Second-order bounds on the dipole moment μ_y of o-quinone methide

o-Quinone methide, C₇H₆O, is the planar ring C(O)–C(CH₂)–CH–CH–CH–CH, numbered 1 to 6 in that order, with O7 on C1 and C8 on C2. The ring atoms lie on a circle in the yz plane, with z pointing from its centre to C1 and numbers increasing from +z towards +y, and outside bonds are radial (120° angles within substituents). It has C1–C2 = 1.51, C2–C3 = 1.46, C3–C4 = 1.36, C4–C5 = 1.45, C5–C6 = 1.36, C6–C1 = 1.47, C1–O7 = 1.23, C2–C8 = 1.35 and C–H = 1.09 Å. Ĥ is the Coulomb Hamiltonian of 8 π electrons (48 more are frozen) in 8 orbitals: π₁² π₂² π₃² π₄² of Hartree–Fock (RHF) in cc-pVDZ, and the 4 virtual π combinations closest to the STO-3G space. Its rounded integrals define a finite-basis problem, not the continuum one. Energies are in Eh, with totals counted from E(RHF) = −343.417 Eh. The Fock levels are π₁ −0.551, π₂ −0.462 (28% on O7), π₃ −0.402, π₄ −0.309, π₅ 0.112 (28% on C8), π₆ 0.273 (29% on C1), π₇ 0.286 (27% on C5) and π₈ 0.456 (19% each on C1 and C2). Percentages are uncertified weights of orbitals on atoms and, below, of vectors in excitations i → a of the RHF determinant (only the largest are listed).

ψ is the lowest of 1764 ¹A′ states (in Cs), and A is the dipole moment μ_y, Σqy over all charges q, about the centre of nuclear charge (in D). Operators are projected on these states. Enclose ⟨A⟩ in ψ with a width quadratic in the error of the trial states φ: Ritz vectors in the Hartree–Fock determinant's Krylov spaces. A sharp floor under the second level may be used. Bounds are rounded outwards. Widths are taken from the printed bounds; other table entries, intermediate steps and diagnostics use unrounded values.

As exceptions, shares of the width and ratios quoted in the text come from the printed numbers. The bound s on the sine of φ's angle to ψ is rounded up.

The one-electron matrix of A has the rounded eigenvalues −10.39, −4.73, −4.1, 1.5, 1.54, 1.59, 7.65, 7.69, and the frozen electrons add −1.09. Filling the unrounded ones from either end with 4 pairs gives A₋ = −36.6 ≤ A ≤ A₊ = 35.9. The second ¹A′ level (43% π₄ → π₅), rounded down, is β = 0.148. A verified Cholesky factorization of Ĥ − β plus a rank-one term proves that only ψ lies below it (this step needs the whole matrix, and is not timed below). Let E and a be the means in φ, r = (Ĥ − E)φ, σ = ‖r‖ and f = (A − a)φ. By Temple and Eckart, the sine of φ's angle to ψ is at most s = σ/√(σ² + (β − E)²).

For x ⊥ φ, subtracting [Ĥ, |x⟩⟨φ| − |φ⟩⟨x|] from A leaves ⟨A⟩ unchanged since ψ is an eigenstate (the hypervirial theorem). In φ, the mean becomes a′ = a − 2⟨r, x⟩ and the spread ρ = ‖f − Kx‖, where K is Ĥ − E projected off φ. Splitting ψ along and across φ then puts ⟨A⟩ between a′ ∓ 2sρ + s²(A∓ − a′ ∓ 2σ‖x‖), and solving Kx ≈ f removes the term linear in s.

Krylov 8 has E = −0.1017 and σ = 0.007353, so s = 0.007353/√(0.007353² + 0.2497²) ≈ 0.0295. It has a = 0.5055, ‖f‖ = 5.723 and ⟨r, f⟩ = 0.00493. On f, K has mean 0.40303 and root mean square 0.41750, so the best multiple is x = (0.40303/0.41750²) f = 2.31 f, with ρ = 5.723×√(1 − (0.40303/0.41750)²) ≈ 1.49. With x minimizing ρ among m vectors f, Kf, …:
m | ms | ρ | ‖x‖ | a′ | 2sρ | lower | upper
0 | – | 5.72 | 0 | 0.5055 | 0.337 | 0.13 | 0.88
1 | 21 | 1.49 | 13.2 | 0.4827 | 0.0879 | 0.36 | 0.61
2 | 51 | 1.09 | 14.1 | 0.4798 | 0.0643 | 0.38 | 0.58
4 | 84 | 0.344 | 15.4 | 0.4728 | 0.0202 | 0.42 | 0.53
8 | 140 | 0.0472 | 15.7 | 0.4702 | 0.00278 | 0.435 | 0.504
16 | 220 | 0.000746 | 15.7 | 0.4698 | 4.39×10⁻⁵ | 0.437 | 0.501
32 | 340 | 1.06×10⁻⁷ | 15.7 | 0.4698 | 6.22×10⁻⁹ | 0.437 | 0.501

At m = 8 the bounds are 0.4702 − 0.00278 − 0.000866×(37.07 + 0.23) and 0.4702 + 0.00278 + 0.000866×(35.43 + 0.23). The two terms in ρ are then 8.1% of the width, against 90% at m = 0. The last x is 51% π₄ → π₅, 16% π₃ → π₅ and 8.0% π₄ → π₆, and its largest contributions to a′ − a are −0.034 (π₄ → π₅), 0.013 (π₃ → π₅) and −0.0040 (π₃ → π₆).

Diagonalization gives 0.4694, from which these errors are counted. Each row uses the first m within 15% of its best width, and the last column divides its width by 0.636, the distance from RHF's 1.105 to the uncertified true 0.469 (A₋ or A₊ marks a bound no better than that):
φ | dimension | σ | s | error of a | of the last a′ | width at m = 0 | m used | lower | upper | relative width
RHF | 1 | 0.278 | 0.883 | 0.64 | −0.61 | 72 | 0 | A₋ | A₊ | 110
Krylov 2 | 2 | 0.126 | 0.478 | 0.58 | −0.10 | 30 | 2 | −11 | 11 | 35
Krylov 4 | 4 | 0.0388 | 0.155 | 0.33 | −0.014 | 5.5 | 8 | −0.5 | 1.4 | 3.0
Krylov 6 | 6 | 0.0163 | 0.0651 | 0.14 | 0.00038 | 1.9 | 8 | 0.30 | 0.64 | 0.53
Krylov 8 | 8 | 0.00735 | 0.0295 | 0.036 | 0.00043 | 0.75 | 8 | 0.435 | 0.504 | 0.11
Krylov 12 | 12 | 0.000929 | 0.00372 | −0.0014 | 2.2×10⁻⁶ | 0.088 | 16 | 0.4688 | 0.4699 | 0.0017

For RHF the commutator gains less than 15%. From Krylov 2 to Krylov 12, s falls 130-fold, the plain width 340-fold and the corrected one 20000-fold. The RHF value, 1.10549, is first excluded by Krylov 6, and Krylov 12 proves that correlation in this space lowers ⟨A⟩ by 0.6355 to 0.6367 D. ⟨A⟩ is positive, as Krylov 6 is the first to prove. Of the uncertified shift, −0.636, changes of occupation (chiefly π₃ −0.071, π₄ −0.111, π₅ +0.125, π₆ +0.065 and π₇ +0.064) supply −0.170. The other −0.466 is off-diagonal, A_pq times the density matrix, with its largest terms from π₄–π₅ (2×3.17×(−0.0795) ≈ −0.50), π₄–π₆ (2×1.90×0.0202 ≈ 0.077) and π₃–π₅ (2×2.34×(−0.0162) ≈ −0.076).